Effective mass along ∇x from the ground state's density, in a rectangular lattice with plane group p2gg

In the infinite continuum, H = −∇² + (∇²√ρ)/√ρ has ground state √ρ, where

ρ = 1 + 0.6 C₁ − 0.6 C₂
C₁ = cos x cos y
C₂ = sin x sin 2y

The coordinates are the phases of the reciprocal basis vectors, in which ∇² = ∂x² + 1.5∂y². For small k along ∇x the lowest band is φ|k|². Bound φ = m/m*, which is also a mean-field condensate's superfluid fraction at this density.

Bounds are rounded outwards (lower ones down, upper ones up). Percentages come from the printed numbers.

For periodic u, the state √ρ exp(iκ(x + u)) has energy κ²J, where J = ⟨ρ|∇(x + u)|²⟩ is a mean over the cell. The best u is exact to order κ², so φ = min J. Subdividing the cell proves 0.24 ≤ ρ ≤ 1.76, so φ ≥ 0.24. By Cauchy–Schwarz, any conserved current also gives a lower bound. A uniform one gives φ ≥ 1/⟨1/ρ⟩ ≥ 0.77, and straight streamlines (Leggett) the mean of each line's harmonic mean, φ ≥ 0.79. At fixed x, ρ averages to 1, so no u(x) improves on φ ≤ 1.

Any u has a residual r = ∇·ρ∇(x + u), and correcting it would lower J by exactly ⟨r (−∇·ρ∇)⁻¹ r⟩. Replacing ρ there by its extremes puts the minimum between J − R/0.24 and J − R/1.76, where R = ⟨r (−∇²)⁻¹ r⟩. These nine waves are needed, with −∇²f = tf:

wave | t | mean square
f₁ = sin x cos y | 2.5 | 1/4
f₂ = cos x sin 2y | 7 | 1/4
f₃ = sin y | 1.5 | 1/2
f₄ = sin 2x | 4 | 1/2
f₅ = cos 2x sin y | 5.5 | 1/4
f₆ = sin 2x cos 2y | 10 | 1/4
f₇ = sin 3y | 13.5 | 1/2
f₈ = cos 2x sin 3y | 17.5 | 1/4
f₉ = sin 2x cos 4y | 28 | 1/4

∇x·∇C₁ = −f₁ and ∇x·∇C₂ = f₂. So u = 0 has r = −0.6 f₁ − 0.6 f₂ and R = 0.6²×(1/4)/2.5 + 0.6²×(1/4)/7 ≈ 0.04886, giving 0.796 ≤ φ ≤ 0.973. Next vary u in f₁ and f₂.

−∇·(C₁∇f₁) = (1/2) f₄ + (5/4) f₆
−∇·(C₂∇f₁) = −(3/8) f₃ − (1/8) f₅ + (9/8) f₇ − (13/8) f₈
−∇·(C₁∇f₂) = (3/4) f₃ + (5/4) f₅ + (9/4) f₇ + (11/4) f₈
−∇·(C₂∇f₂) = (1/2) f₄ − (7/2) f₉

With coefficients c₁ and c₂, J = 1 + 0.3 c₁ + 0.3 c₂ + 0.625 c₁² + 1.75 c₂². Near its minimum, u = −0.24 f₁ − 0.09 f₂ has J ≈ 0.9512 and
r = 0.03 f₂ + 0.0945 f₃ + 0.045 f₄ + 0.0855 f₅ + 0.18 f₆ − 0.0405 f₇ + 0.3825 f₈ + 0.189 f₉.
Then R ≈ 0.00687 (its largest parts being 43% from f₃, 30% from f₈ and 12% from f₆), so 0.922 ≤ φ ≤ 0.948. The best u has the symmetry of ∇x·∇ρ, and all such waves up to a cutoff give:

symmetrized waves in u | J ≤ | φ ≥ | φ ≤ | width/(1 − φ) | time
5 with t ≤ 7 | 0.948 | 0.931 | 0.946 | 26% | 1 ms
11 with t ≤ 16 | 0.947 | 0.933 | 0.945 | 21% | 1 ms
26 with t ≤ 38.5 | 0.94257 | 0.94161 | 0.94244 | 1.4% | 1 ms
58 with t ≤ 89.5 | 0.942261 | 0.942213 | 0.942255 | 0.073% | 1 ms
128 with t ≤ 197.5 | 0.94224417 | 0.94224306 | 0.94224402 | 0.0017% | 2 ms

So 1.0612962 ≤ m*/m ≤ 1.0612973. Second order in ρ − 1 gives 1 − 0.04886, which is provably too high, by about 15% of 1 − φ. Along ∇y, φ lies in [0.8500, 0.8501], so that direction is heavier.

Changing the modulation gives:

ρ | second order | certified φ
1 + 0.3 C₁ − 0.3 C₂ | 0.9878 | [0.9873, 0.9874]
1 − 0.6 C₂ | 0.9871 | [0.9867, 0.9868]
1 + 0.6 C₁ | 0.9640 | [0.9623, 0.9624]